A ladder of bounds on the lowest ¹A₁g, ³Eu and ¹B₁g levels of He₄H₂⁸⁺ (regular octahedron, R = 2.5 bohr)

Two electrons move in the continuum around fixed nuclei: He(1) and He(2) are the poles of a regular octahedron with every edge R, and He(3), H(1), He(4) and H(2) go round its equator, where R = 2.5. In atomic units Ĥ = h₁ + h₂ + 1/r₁₂, with h = −∇²/2 − 2/r_He(1) − 2/r_He(2) − 2/r_He(3) − 1/r_H(1) − 2/r_He(4) − 1/r_H(2). Energies omit the nuclear repulsion, 8·2/2.5 + 4·4/2.5 + 1/3.5355 + 2·4/3.5355 ≈ 15.346. The point group is D4h, with He(1) at (0, −1.77, 0) and H(1) at (0, 0, 1.77) and the others placed by symmetry. In each of the sectors ¹A₁g (totally symmetric), ³Eu (transforming like x) and ¹B₁g (transforming like x² − y²), the levels are E₀ ≤ E₁ ≤ …, with each multiplet counted once. Enclose E₀.

Bounds are rounded outwards (lower ones and ρ down, upper ones up). Percentage gaps come from the printed numbers.

The simplest bound unites the centres. With the hydrogen-like g_A = −∇²/2 − 10/r_A, h = (1/5)g_He(1) + (1/5)g_He(2) + (1/5)g_He(3) + (1/10)g_H(1) + (1/5)g_He(4) + (1/10)g_H(2), so dropping the repulsion and filling each g's shells gives at least −100 for singlets (1s²) and −62.5 for triplets (1s 2s). The states of h below −2.32 are counted by the eigenvalues above 1 of its Birman–Schwinger kernel. Expanding that in 1710 Sturmians, with a bound on the rest, shows that eigenvalue number 23 is at most 0.97, so there are only 22: 4×a₁g + 4×eu + 2×b₁g + 3×a₂u + b₂g + eg + b₂u + b₁u. Gaussian orbitals |i⟩ approximate those, and b₂g + a₁g + eg + eu more allow for correlation. Bounds on their residuals prove h ≥ Σ eᵢ|i⟩⟨i| − 2.32(1 − P), where P projects on all 28. These are the main ones used below, with their radius about the centre of charge, their mean inverse distance from each kind of centre (which shows where they sit) and their e:

orbital | √⟨r²⟩ | ⟨1/r_He(1)⟩ | ⟨1/r_H(1)⟩ | e
1a₁g | 1.64 | 0.71 | 0.46 | −5.309
1eu | 1.82 | 0.78 | 0.42 | −5.007
1b₁g | 1.90 | 0.83 | 0.40 | −4.796
2a₁g | 1.7 | 0.60 | 0.63 | −3.989
2eu | 2.0 | 0.57 | 0.43 | −3.157

¹A₁g has 5·6/2 (a₁g⊗a₁g) + 5·6/2 (eu⊗eu) + 2·3/2 (b₁g⊗b₁g) + 3·4/2 (a₂u⊗a₂u) + 2·3/2 (b₂g⊗b₂g) + 2·3/2 (eg⊗eg) + 1·2/2 (b₂u⊗b₂u) + 1·2/2 (b₁u⊗b₁u) = 47 configurations. ³Eu has 5·5 (a₁g⊗eu) + 5·2 (eu⊗b₁g) + 5·2 (eu⊗b₂g) + 3·2 (a₂u⊗eg) + 2·1 (eg⊗b₂u) + 2·1 (eg⊗b₁u) = 55 configurations. ¹B₁g has 5·2 (a₁g⊗b₁g) + 5·6/2 (eu⊗eu) + 3·1 (a₂u⊗b₂u) + 2·3/2 (eg⊗eg) = 31 configurations. Without repulsion a configuration has its bare energy, the sum of its e. A state with an electron outside P is only known to lie above −5.309 − 2.32 = −7.629, a ceiling on every bound from these orbitals. Bazley's projection restores part of the repulsion: by Cauchy–Schwarz, 1/r₁₂ is at least the operator that is (Q r₁₂ Q)⁻¹ on a set Q of configurations and 0 elsewhere, so that replacement lowers every level.

Alone in Q, a configuration is lifted by 1/⟨r₁₂⟩, which is less than its true ⟨1/r₁₂⟩, while the others stay at their bare energies. The lowest few are:

sector | configuration | bare | ⟨r₁₂⟩ | bare + 1/⟨r₁₂⟩ | ⟨1/r₁₂⟩
¹A₁g | (1a₁g)² | −5.309 − 5.309 = −10.618 | 2.142 | −10.15 | 0.618
¹A₁g | (1eu)² | −5.007 − 5.007 = −10.014 | 2.224 | −9.56 | 0.787
¹A₁g | (1b₁g)² | −4.796 − 4.796 = −9.592 | 2.449 | −9.18 | 0.631
¹A₁g | 1a₁g 2a₁g | −5.309 − 3.989 = −9.298 | 2.168 | −8.84 | 0.640
³Eu | 1a₁g 1eu | −5.309 − 5.007 = −10.316 | 2.775 | −9.96 | 0.396
³Eu | 1eu 1b₁g | −5.007 − 4.796 = −9.803 | 2.975 | −9.47 | 0.368
³Eu | 1eu 2a₁g | −5.007 − 3.989 = −8.996 | 2.476 | −8.59 | 0.470
³Eu | 1a₁g 2eu | −5.309 − 3.157 = −8.466 | 2.450 | −8.06 | 0.484
¹B₁g | 1a₁g 1b₁g | −5.309 − 4.796 = −10.105 | 2.201 | −9.65 | 0.745
¹B₁g | (1eu)² | −5.007 − 5.007 = −10.014 | 2.230 | −9.57 | 0.778
¹B₁g | 1b₁g 2a₁g | −4.796 − 3.989 = −8.785 | 2.357 | −8.36 | 0.594
¹B₁g | 1eu 2eu | −5.007 − 3.157 = −8.164 | 2.489 | −7.76 | 0.589

With Q made of all configurations of the lowest orbitals (26 s in all), each sector's first two levels are bounded as follows:

orbitals | size of Q in ¹A₁g | E₀ ≥ | E₁ ≥ | size of Q in ³Eu | E₀ ≥ | E₁ ≥ | size of Q in ¹B₁g | E₀ ≥ | E₁ ≥
1 | 1 | −10.152 | −10.014 | 0 | −10.316 | −9.803 | 0 | −10.105 | −10.014
3 | 2 | −10.140 | −9.592 | 1 | −9.956 | −9.803 | 1 | −10.105 | −9.566
4 | 3 | −10.139 | −9.490 | 2 | −9.954 | −9.455 | 2 | −9.759 | −9.178
5 | 4 | −10.137 | −9.489 | 2 | −9.954 | −9.455 | 2 | −9.759 | −9.178
7 | 7 | −10.133 | −9.483 | 4 | −9.947 | −9.453 | 3 | −9.756 | −9.161
12 | 13 | −10.123 | −9.479 | 11 | −9.941 | −9.445 | 7 | −9.752 | −9.148
17 | 23 | −10.122 | −9.472 | 21 | −9.939 | −9.442 | 13 | −9.751 | −9.131
22 | 33 | −10.121 | −9.471 | 33 | −9.939 | −9.441 | 22 | −9.750 | −9.122
24 | 40 | −10.120 | −9.470 | 41 | −9.938 | −9.440 | 24 | −9.750 | −9.122
28 | 47 | −10.120 | −9.468 | 55 | −9.938 | −9.439 | 31 | −9.750 | −9.113

For a normalized ψ of K symmetrized correlated Gaussians, λ = ⟨Ĥ⟩ is an upper bound and r = (Ĥ − λ)ψ is the residual. If λ < ρ ≤ E₁, then (Ĥ − E₀)(Ĥ − ρ) ≥ 0, which gives Temple's E₀ ≥ λ − ‖r‖²/(ρ − λ). Even with half its kinetic energy, h is certified to stay above −10. So with T the electrons' kinetic energy and any s > 0, Ĥ + c ≥ (T + s)/2 for c = 20 + s/2. Dividing the product by Ĥ + c discounts the residual's short wavelengths, and gives the weighted bound E₀ ≥ λ − μ(ρ + c)/(ρ − λ) for a certified μ ≥ 2⟨r|(T + s)⁻¹|r⟩. Both norms are rounded up far enough to cover the rounding of λ.

¹A₁g has ρ = −9.468, s = 5 and c = 22.5:

K | λ | ‖r‖² | μ | Temple's bound | weighted bound | seconds
2 | −9.937 | 5.06 | 0.161 | −20.8 | −14.411 | 0.1
4 | −10.059 | 4.63 | 0.0813 | −17.90 | −11.852 | 0.2
8 | −10.094 | 3.52 | 0.0280 | −15.72 | −10.677 | 0.7
16 | −10.106 | 2.01 | 0.00726 | −13.26 | −10.255 | 2.1
32 | −10.1096 | 0.905 | 0.000964 | −11.53 | −10.1292 | 6.1
64 | −10.11001 | 0.402 | 0.000121 | −10.737 | −10.11247 | 29
128 | −10.110062 | 0.149 | 1.25×10⁻⁵ | −10.343 | −10.110316 | 130

In the last row ρ − λ = 0.642062, so the weighted bound subtracts 1.25×10⁻⁵·13.032/0.642062 ≤ 0.000254.

³Eu has ρ = −9.439, s = 5 and c = 22.5:

K | λ | ‖r‖² | μ | Temple's bound | weighted bound | seconds
2 | −9.734 | 7.67 | 0.205 | −35.8 | −18.811 | 0.1
4 | −9.831 | 6.32 | 0.140 | −26.0 | −14.496 | 0.3
8 | −9.908 | 4.88 | 0.0457 | −20.4 | −11.181 | 0.7
16 | −9.927 | 2.46 | 0.0102 | −14.97 | −10.200 | 1.8
32 | −9.9316 | 1.23 | 0.00166 | −12.43 | −9.9757 | 5.1
64 | −9.93243 | 0.527 | 0.000230 | −11.01 | −9.93852 | 19
128 | −9.932529 | 0.202 | 2.87×10⁻⁵ | −10.342 | −9.933289 | 69

In the last row ρ − λ = 0.493529, so the weighted bound subtracts 2.87×10⁻⁵·13.061/0.493529 ≤ 0.000760.

¹B₁g has ρ = −9.113, s = 5 and c = 22.5:

K | λ | ‖r‖² | μ | Temple's bound | weighted bound | seconds
2 | −9.655 | 8.30 | 0.165 | −25.0 | −13.731 | 0.2
4 | −9.719 | 5.65 | 0.0458 | −19.05 | −10.731 | 0.4
8 | −9.739 | 2.10 | 0.00722 | −13.10 | −9.894 | 1.1
16 | −9.7439 | 1.30 | 0.00188 | −11.81 | −9.7838 | 3.0
32 | −9.74479 | 0.754 | 0.000339 | −10.94 | −9.75198 | 10
64 | −9.744938 | 0.253 | 3.54×10⁻⁵ | −10.146 | −9.745688 | 36
128 | −9.7449508 | 0.0957 | 3.45×10⁻⁶ | −9.897 | −9.7450239 | 150

In the last row ρ − λ = 0.6319508, so the weighted bound subtracts 3.45×10⁻⁶·13.387/0.6319508 ≤ 0.0000731.

Here are the lower bounds together. In brackets is each one's gap to the best upper bound, relative to the ionization energy (the ion's ground energy, from a separate trial function, less this level's upper bound: −5.308 + 10.110 = 4.802 for ¹A₁g, −5.308 + 9.932 = 4.624 for ³Eu, −5.308 + 9.744 = 4.436 for ¹B₁g).

method | ¹A₁g | ³Eu | ¹B₁g
united centres | −100 (1872%) | −62.5 (1137%) | −100 (2035%)
bare | −10.618 (11%) | −10.316 (8.3%) | −10.105 (8.1%)
Bazley, one configuration | −10.152 (0.87%) | −9.956 (0.51%) | −10.014 (6.1%)
Bazley, 28 orbitals | −10.120 (0.21%) | −9.938 (0.12%) | −9.750 (0.11%)
Temple | −10.343 (4.9%) | −10.342 (8.9%) | −9.897 (3.4%)
weighted | −10.110316 (0.0053%) | −9.933289 (0.016%) | −9.7450239 (0.0016%)
E₀ ∈ | [−10.110316, −10.110062] | [−9.933289, −9.932529] | [−9.7450239, −9.7449508]

³Eu − ¹A₁g is in [0.176773, 0.177787], and the first row whose bound on ³Eu proves that order is "Bazley, one configuration". ¹B₁g − ¹A₁g is in [0.3650381, 0.3653652], and the first row whose bound on ¹B₁g proves that order is "bare". Adding at least 15.345 for the centres puts ¹A₁g above 5.234, at least 9.234 above separated ground-state He⁺ + He⁺ + He²⁺ + He²⁺ + H⁺ + H⁺ (−2 − 2 = −4). Adding at least 15.345 for the centres puts ³Eu above 5.411, at least 9.411 above separated ground-state He⁺ + He⁺ + He²⁺ + He²⁺ + H⁺ + H⁺. The lowest triplet is ³Eu, as the same methods give ³B₁g ≥ −9.673, ³A₂g ≥ −9.594, ³A₂u ≥ −8.906 and at least −8.839 in every other sector. The last trial functions have these means, which are not bounds (Σ runs over the electrons, and equivalent centres are averaged):

state | kinetic energy | r₁₂ | 1/r₁₂ | Σ1/r_He(1) | Σ1/r_H(1)
¹A₁g | 2.748 | 2.64 | 0.440 | 1.436 | 0.904
³Eu | 3.389 | 2.95 | 0.369 | 1.494 | 0.868
¹B₁g | 4.022 | 3.33 | 0.316 | 1.549 | 0.845